Random isotopes in a harmonic two-leg ladder: the zero-point energy

Atoms of mass 1 on the infinite two-leg ladder have one displacement x each. A site has 2 leg bonds and 1 rung bond. A bond costs ½K(x_i − x_j)², with K = 1 (leg) and 2 (rung), and each site has a tether ½x². Independently, with probability 1/4, each atom has its mass multiplied by 3.
Bound the quantum ground-state energy per atom, e, with ħ = 1.

Bounds and ranges, including those in percent, are rounded outwards (lower ends down, upper ends up). Gaps and other percentages come from the printed bounds.

Let ξ = 1 or 1/3 be the factor on an atom's inverse mass, so that ξ_k = ⟨ξᵏ⟩ = 5/6, 7/9, 41/54, 61/81, 365/486. With D the force-constant matrix in mass-weighted coordinates, e = ½ tr √D per atom. This is 1.077398 to 1.077399 if every ξ = 1, and 0.622036 to 0.622037 if every ξ = 1/3. It is jointly concave in the ξ's and, as a trace norm, jointly convex in their square roots. By Jensen's inequality, the uniform crystal with ξ = 5/6 gives e ≤ 0.9836, and that with ξ = 0.7998 ≤ ⟨√ξ⟩² gives e ≥ 0.9635. The latter is also the energy of two pure domains, up to rounding.

At most μ₀ = 1 mode per atom can have ω > 0. The moments μ_k = tr Dᵏ per atom are sums over closed walks on the atoms. Staying has the weight 5/m, and stepping along a bond −K/m. Using one atom j times brings a factor ξ_j:
μ₁ = 5ξ₁ = 25/6
μ₂ = 25ξ₂ + 6ξ₁² = 425/18
μ₃ = 125ξ₃ + 90ξ₁ξ₂ = 8275/54
μ₄ = 625ξ₄ + 600ξ₁ξ₃ + 318ξ₂² + 36ξ₁²ξ₂ + 16ξ₁⁴ = 86657/81
μ₅ = 3125ξ₅ + 3750ξ₁ξ₄ + 4200ξ₂ξ₃ + 450ξ₁²ξ₃ + 450ξ₁ξ₂² + 400ξ₁³ξ₂ = 845075/108

Now 2e sums ω over the modes, and μ_k sums ω²ᵏ. By Hölder's inequality, e ≤ ½√(μ₀μ₁) ≤ 1.0207 and e ≥ ½√(μ₁³/μ₂) ≥ 0.8751. Polynomials that are nonnegative for ω ≥ 0 and have no odd power beyond ω, summed over the modes, do better:
(ω − 1.5)²(ω − 2.5)²(ω² + 8ω + 19.75) = ω⁶ − 20.75ω⁴ + 238.1875ω² − 480ω + 277.734375 ≥ 0, so 960e ≤ 277.734375μ₀ + 238.1875μ₁ − 20.75μ₂ + μ₃, or e ≤ 0.9724.
ω(ω − 2)²(ω − 2.5)²(404ω³ + 3636ω² + 11821ω + 14580) = 404ω⁸ − 8682ω⁶ + 72845.25ω⁴ − 360575ω² + 364500ω ≥ 0, so 729000e ≥ 360575μ₁ − 72845.25μ₂ + 8682μ₃ − 404μ₄, or e ≥ 0.9336.

Such polynomials with n double roots need the moments up to μ_2n, and the best roots are Gauss nodes. The moments are exact, from an expansion in the fluctuations of ξ with the listed number of terms.
n | μ_2n/μ_(2n−1) | terms | e ≥ | e ≤ | gap/upper bound | seconds from n − 1 to n
2 | 6.98 | 215 | 0.939 | 0.972 | 3.4% | 0.002
3 | 7.56 | 847 | 0.9567 | 0.9659 | 0.95% | 0.003
4 | 7.87 | 2974 | 0.9617 | 0.9649 | 0.33% | 0.004
5 | 8.07 | 9542 | 0.96358 | 0.96462 | 0.11% | 0.01
6 | 8.20 | 29630 | 0.96418 | 0.96455 | 0.038% | 0.05
8 | 8.36 | 257894 | 0.964479 | 0.964528 | 0.0051% | 0.6
10 | 8.45 | 2099218 | 0.964518 | 0.964525 | 0.00073% | 5
In all, 0.964518 ≤ e ≤ 0.964525.

The random mixture lies 0.099% to 0.101% above two pure domains, so zero-point motion strictly favours demixing. At other probabilities, with n = 9:
probability | μ₁ | μ₂ | e ≥ | e ≤ | excess over domains
0.1 | 14/3 | 6301/225 | 1.032323 | 1.032331 | 0.044% to 0.046%
0.5 | 10/3 | 149/9 | 0.850952 | 0.850990 | 0.145% to 0.150%
0.75 | 2.5 | 59/6 | 0.736771 | 0.736819 | 0.121% to 0.129%
0.9 | 2 | 5.96 | 0.667977 | 0.668023 | 0.060% to 0.068%